Ground-state phase diagram of the hard-core lattice gas on the chain

The infinite chain has a site at every integer x, and R is the distance between two sites. Each site has an occupation n = 0 or 1, and H = Σ V nᵢnⱼ − Σ μ nᵢ, counting each pair once, with couplings labelled by symmetry class. No two particles may form a pair of class 1, 2, 3, 4 or 5.

class | R² | example | pairs per site
1 | 1 | 0 to 1 | 1
2 | 4 | 0 to 2 | 1
3 | 9 | 0 to 3 | 1
4 | 16 | −3 to 1 | 1
5 | 25 | −4 to 1 | 1
7 | 49 | −5 to 2 | 1
8 | 64 | −5 to 3 | 1

Bound the ground-state energy per site, E₀, for all real V₇, V₈ and μ.

With spatial averages θ = ⟨n⟩ and P = ⟨nᵢnⱼ⟩, the energy per site is E = −μθ + V₇P₇ + V₈P₈. An inequality that holds in every state of a small cluster can be averaged over all the cluster's symmetry images. That makes it a linear constraint on these moments in any configuration, periodic or not. Below, a, b, c, … are the values on a cluster's sites, in order, and brackets give the classes of their pairs.

On the straight row a at −6, b at 1, c at 2 [bc excluded; ab in class 7; ac in 8], the integer N = b+c−a has ⟨N⟩ = θ and ⟨N²⟩ = 3θ − 2P₇ − 2P₈, so N(N−1) ≥ 0 gives L₁ = θ − P₇ − P₈ ≥ 0.
On the straight row a at −3, b at −2, c at −1, d at 0, e at 1, f at 2, g at 3, k at 4, l at 5, add these lines, whose means follow the arrows:
  a + l − 2(b + c + d + e + f + g + k) → −12θ
  −(ak + bl) → −2P₇
  −4al → −4P₈
  2bk − (ag + cl) → 0, in a further class 6, with R² = 36
Over 16 allowed states the least sum is −2, so L₂ = 1 − 6θ − P₇ − 2P₈ ≥ 0.

These, with the obvious P₇ ≥ 0 and P₈ ≥ 0, enclose a polytope with 4 vertices. As E is linear, its least value at a vertex bounds E₀ from below.

vertex | k with Lₖ = 0 | θ | P₇ | P₈ | E
I | 1 | 0 | 0 | 0 | 0
II | 2 | 1/6 | 0 | 0 | −μ/6
III | 1, 2 | 1/7 | 1/7 | 0 | (V₇ − μ)/7
IV | 1, 2 | 1/8 | 0 | 1/8 | (V₈ − μ)/8

Periodic structures realize these:
I: the empty lattice.
II: particles only where x ≡ 0 mod 6 (6-site cell).
III: particles only where x ≡ 0 mod 7 (7-site cell).
IV: particles only where x ≡ 0 mod 8 (8-site cell).

As all 4 are realized, the bound is always exact. A realized vertex is a ground state wherever no adjacent vertex (in brackets) is lower:
I: μ ≤ 0 (II), V₇ ≥ μ (III), V₈ ≥ μ (IV).
II: μ ≥ 0 (I), 6V₇ + μ ≥ 0 (III), 3V₈ + μ ≥ 0 (IV).
III: μ ≥ V₇ (I), 6V₇ + μ ≤ 0 (II), 7V₈ + μ ≥ 8V₇ (IV).
IV: μ ≥ V₈ (I), 3V₈ + μ ≤ 0 (II), 8V₇ ≥ 7V₈ + μ (III).

The last table starts from the box in which each moment has its own range, and admits the Lₖ by cluster size. It counts the region's vertices and those that a structure realizes. The searches whose results were kept took 0.05 s, with candidate clusters and inequalities already listed.

inequalities | vertices | realized | relative volume
none | 8 | 1 | 2020
up to 3 sites | 4 | 1 | 336
up to 9 sites | 4 | 4 | 1.00